The mixture A₁₀B₂ in a two-dimensional trap, with Gaussian forces

Ten bosons A of mass 2 and two bosons B of mass 1 move in ℝ², each with p²/2m + ½mx² (ħ = ω = 1). A pair at distance r has V = −0.5 exp(−r²/2.25) for AA, V = exp(−r²/2.25) for AB and V = exp(−r²/2.25) for BB. E is the ground-state energy.

Bounds, including those on the pairs' levels, are rounded outwards (lower ones down, upper ones up). The gap and percentages come from the printed numbers.

The total mass is 20 + 2 = 22. Post's identity makes H − 1 a sum of pair terms ½wp² + ½kr² + V, with k = mm′/22 and w = (m + m′)²/(22mm′). Bazley's projection certifies their levels.
pair | number | k | w | √(wk) | first order | level ≥
AA | 45 | 2/11 | 2/11 | 0.1818 | 0.1818 − 0.3462 | −0.1895
AB | 20 | 1/11 | 9/44 | 0.1364 | 0.1364 + 0.6000 | 0.4670
BB | 1 | 1/22 | 2/11 | 0.09091 | 0.0909 + 0.5294 | 0.3046
So E ≥ 1 − 45 × 0.1895 + 20 × 0.4670 + 0.3046 = 2.1171.

The internal kinetic energy of A₁₀ and B₂ can be reshared, since any normalized mix of pᵢ − P/N, pⱼ − P′/N′ and two species' relative momentum is conjugate to r, with P and P′ their total momenta. A share s from N bosons of total mass M gives like pairs w = 4s/M, and n unlike pairs √w = Σ√(s(N − 1)²/Mn) + √((M + M′)²/22MM′n). A gives 0.969 (was 10/11) to AA and 0.031 (was 1/11) to AB; B gives 0.888 (was 10/11) to AB and 0.112 (was 1/11) to BB (0.35 s to optimize).
pair | w, rounded down | √(wk) | first order | level ≥
AA | 0.969 × 1/5 ≥ 0.19380 | 0.1877 | 0.1877 − 0.3427 | −0.1802
AB | [√(0.031 × 81/400) + √(0.888 × 1/40) + √(11/400)]² ≥ 0.15528 | 0.1188 | 0.1188 + 0.6326 | 0.4518
BB | 0.112 × 2 ≥ 0.22400 | 0.1009 | 0.1009 + 0.5034 | 0.3146
Now E ≥ 1 − 45 × 0.1802 + 20 × 0.4518 + 0.3146 = 2.2416.

From above take exp(−½Σar²), with a = 0.295 for AA, 0.0197 for AB and 0.0193 for BB. A pair has ⟨r²⟩ = R and ⟨exp(−r²/2.25)⟩ = (1 + R/2.25)^(−1), where R is its resistance in a network of conductances a. Modes within A have stiffness 10 × 0.295 + 2 × 0.0197 = 2.9894 and within B have stiffness 10 × 0.0197 + 2 × 0.0193 = 0.2356. Energies are rounded up.
pair | R | (1/2)a(1/m + 1/m′) | (1/2)kR | ⟨V⟩ | all such pairs
AA | 2/2.9894 ≈ 0.6690 | 0.1475 | 0.0609 | −0.3854 | −7.9650
AB | (9/10)/2.9894 + (1/2)/0.2356 + 1/0.3940 ≈ 4.9614 | 0.0148 | 0.2256 | 0.3121 | 11.0500
BB | 2/0.2356 ≈ 8.489 | 0.0193 | 0.1930 | 0.2096 | 0.4219
With the centre of mass, E ≤ 4.5069.

So 2.2416 ≤ E ≤ 4.5069. The gap 2.2653 is 9.5% of the trial state's Σ|⟨V⟩| = 23.8, and resharing closed 5% of Post's. Gaussians of the unrounded widths overshoot the reshared levels by totals of 0.0241 for AA, 2.0310 for AB and 0.1012 for BB, leaving 0.1090 for the trial state's extra kinetic energy and rounding. Attraction wins, as E is below the free 12. Without the trap this state has internal energy −3.938 or less, so some of the atoms bind by themselves.

Changing only AB gives:
V for AB | A's share to AB | Post | reshared | upper
−exp(−r²/2.25) | 0.209 | −19.093 | −18.809 | −18.244
0.5 exp(−r²/2.25) | 0.016 | 0.053 | 0.288 | 0.931
2 exp(−r²/2.25) | 0.045 | 4.017 | 4.081 | 9.733